A wire network of eight cells at flux 1/8 per square

· 1 · · ·
· 2 3 4 5
6 7 8 · ·

Equal digits mark the unit squares of one cell, and thin wires follow the cells' outlines. With f = 1/8 flux quanta per square, bound the lowest eigenvalue λ of (−i d/ds − a)², where a is the vector potential along a wire and junctions are Kirchhoff. In a superconductor, λ sets the Little–Parks shift of Tc.

Bounds are rounded outwards (lower ones down, upper ones up). Percentages come from the printed bounds.

From the picture's lower left corner, the junctions are at A(1, 2), B(2, 2), C(3, 2), D(4, 2), E(1, 1), F(2, 1), G(3, 1), H(4, 1), I(1, 0), J(2, 0). A ring of length P whose flux is δ from an integer costs at least (2πδ/P)². Share out each wire's kinetic energy among rings:

cells enclosed | wires | P | flux | level | share | share×level ≥
1 | AB AB′ | 4 | 1/8 | π²/256 | 1/3 | 0.0128
4 | CD CG DH GH | 4 | 1/8 | π²/256 | 1/6 | 0.0064
5 | DH DH′ | 4 | 1/8 | π²/256 | 1/2 | 0.0192
6 | EI EI′ | 4 | 1/8 | π²/256 | 1/3 | 0.0128
4, 5 | CD CG DH′ GH | 6 | 1/4 | π²/144 | 1/6 | 0.0114
6, 7, 8 | EF EI′ FG GJ IJ | 8 | 3/8 | 9π²/1024 | 1/3 | 0.0289
1, 2, 3, 4 | AB′ AE BC CD DH EF FG GH | 10 | 1/2 | π²/100 | 1/3 | 0.0328
1, 2, 6, 7 | AB′ AE BF EI′ FJ IJ | 10 | 1/2 | π²/100 | 1/3 | 0.0328
2, 3, 7, 8 | AB AE BC CG EI GJ IJ | 8 | 1/2 | π²/64 | 1/3 | 0.0514
3, 4, 5, 8 | BC BF CD DH′ FJ GH GJ | 10 | 1/2 | π²/100 | 1/3 | 0.0328

No wire's shares may exceed 1 in all, and each wire collects share×level from every ring through it. The phase θ is for later.

wire | cells beside it | ℓ | θ = 2πf∫x dy | share used | cost per probability
AB | 1, 2 | 1 | 0 | 2/3 | 0.0128 + 0.0514 = 0.0642
AB′ | 1 | 3 | −π/4 | 1 | 0.0128 + 0.0328 + 0.0328 = 0.0784
AE | 2 | 1 | −π/4 | 1 | 0.0328 + 0.0328 + 0.0514 = 0.1170
BC | 3 | 1 | 0 | 1 | 0.0328 + 0.0514 + 0.0328 = 0.1170
BF | 2, 3 | 1 | −π/2 | 2/3 | 0.0328 + 0.0328 = 0.0656
CD | 4 | 1 | 0 | 1 | 0.0064 + 0.0114 + 0.0328 + 0.0328 = 0.0834
CG | 3, 4 | 1 | −3π/4 | 2/3 | 0.0064 + 0.0114 + 0.0514 = 0.0692
DH | 4, 5 | 1 | −π | 1 | 0.0064 + 0.0192 + 0.0328 = 0.0584
DH′ | 5 | 3 | −5π/4 | 1 | 0.0192 + 0.0114 + 0.0328 = 0.0634
EF | 2, 7 | 1 | 0 | 2/3 | 0.0289 + 0.0328 = 0.0617
EI | 6, 7 | 1 | −π/4 | 2/3 | 0.0128 + 0.0514 = 0.0642
EI′ | 6 | 3 | 0 | 1 | 0.0128 + 0.0289 + 0.0328 = 0.0745
FG | 3, 8 | 1 | 0 | 2/3 | 0.0289 + 0.0328 = 0.0617
FJ | 7, 8 | 1 | −π/2 | 2/3 | 0.0328 + 0.0328 = 0.0656
GH | 4 | 1 | 0 | 1 | 0.0064 + 0.0114 + 0.0328 + 0.0328 = 0.0834
GJ | 8 | 2 | −3π/4 | 1 | 0.0289 + 0.0514 + 0.0328 = 0.1131
IJ | 7 | 1 | 0 | 1 | 0.0289 + 0.0328 + 0.0514 = 0.1131

The cheapest wire bounds the whole, so λ ≥ 0.0584, set by DH. From above, London's trial state has constant modulus. If its phase winds (0, 0, 0, 0, 0, 0, 0, 0) times around the cells, its loop currents 2πj obey Kirchhoff's equations, with lengths as resistances and winding − flux as the source:

4j₁ − j₂ = −1/8
−j₁ + 4j₂ − j₃ − j₇ = −1/8
−j₂ + 4j₃ − j₄ − j₈ = −1/8
−j₃ + 4j₄ − j₅ = −1/8
−j₄ + 4j₅ = −1/8
4j₆ − j₇ = −1/8
−j₂ − j₆ + 4j₇ − j₈ = −1/8
−j₃ − j₇ + 4j₈ = −1/8

Thus j ≈ (−0.0532, −0.0878, −0.0881, −0.0652, −0.0475, −0.0525, −0.0850, −0.0745), and Σj×(right side) ≈ 0.06923. Times 4π², over the total length 24, this gives λ ≤ 0.1139. The windings (0, 0, 1, 0, 0, 0, 0, 0) give the next-lowest value, 0.3488.

Solving on each wire gives an exact count. The levels below k² number Σ⌊kℓ/π⌋ plus the negative pivots of the Hermitian matrix with diagonal Σ cot kℓ and off-diagonals −Σexp(iθ)/sin kℓ.

Here every kℓ is below π, so only the pivots count.

k | pivots, A to J | count
0.3334 | 6.42, 6.83, 7.29, 5.14, 7.20, 7.93, 6.63, 1.19, 3.15, 0.0058 | 0
0.3335 | 6.41, 6.83, 7.29, 5.13, 7.19, 7.93, 6.63, 1.18, 3.14, −5.0×10⁻⁵ | 1

The count gives 0.111155 ≤ λ ≤ 0.111223. The rings reach 53% of that upper bound, and London's exceeds it by 2.4%.

The three methods at this and other fields:

flux f | rings' bound, best shares | λ | London's bound | windings
1/12 | 0.0295 | 0.0501 to 0.0502 | 0.0507 | (0, 0, 0, 0, 0, 0, 0, 0)
1/8 | 0.0627 | 0.111155 to 0.111223 | 0.114 | (0, 0, 0, 0, 0, 0, 0, 0)
1/6 | 0.102 | 0.189 to 0.190 | 0.203 | (0, 0, 0, 0, 0, 0, 0, 0)
1/4 | 0.184 | 0.299 to 0.300 | 0.401 | (0, 0, 1, 0, 0, 0, 0, 0)
1/3 | 0.145 | 0.400 to 0.401 | 0.507 | (0, 0, 1, 0, 0, 0, 1, 0)
5/12 | 0.222 | 0.471 to 0.472 | 0.582 | (0, 0, 1, 0, 0, 0, 1, 0)
1/2 | 0.308 | 0.491 to 0.492 | 0.567 | (0, 1, 0, 1, 0, 1, 0, 1)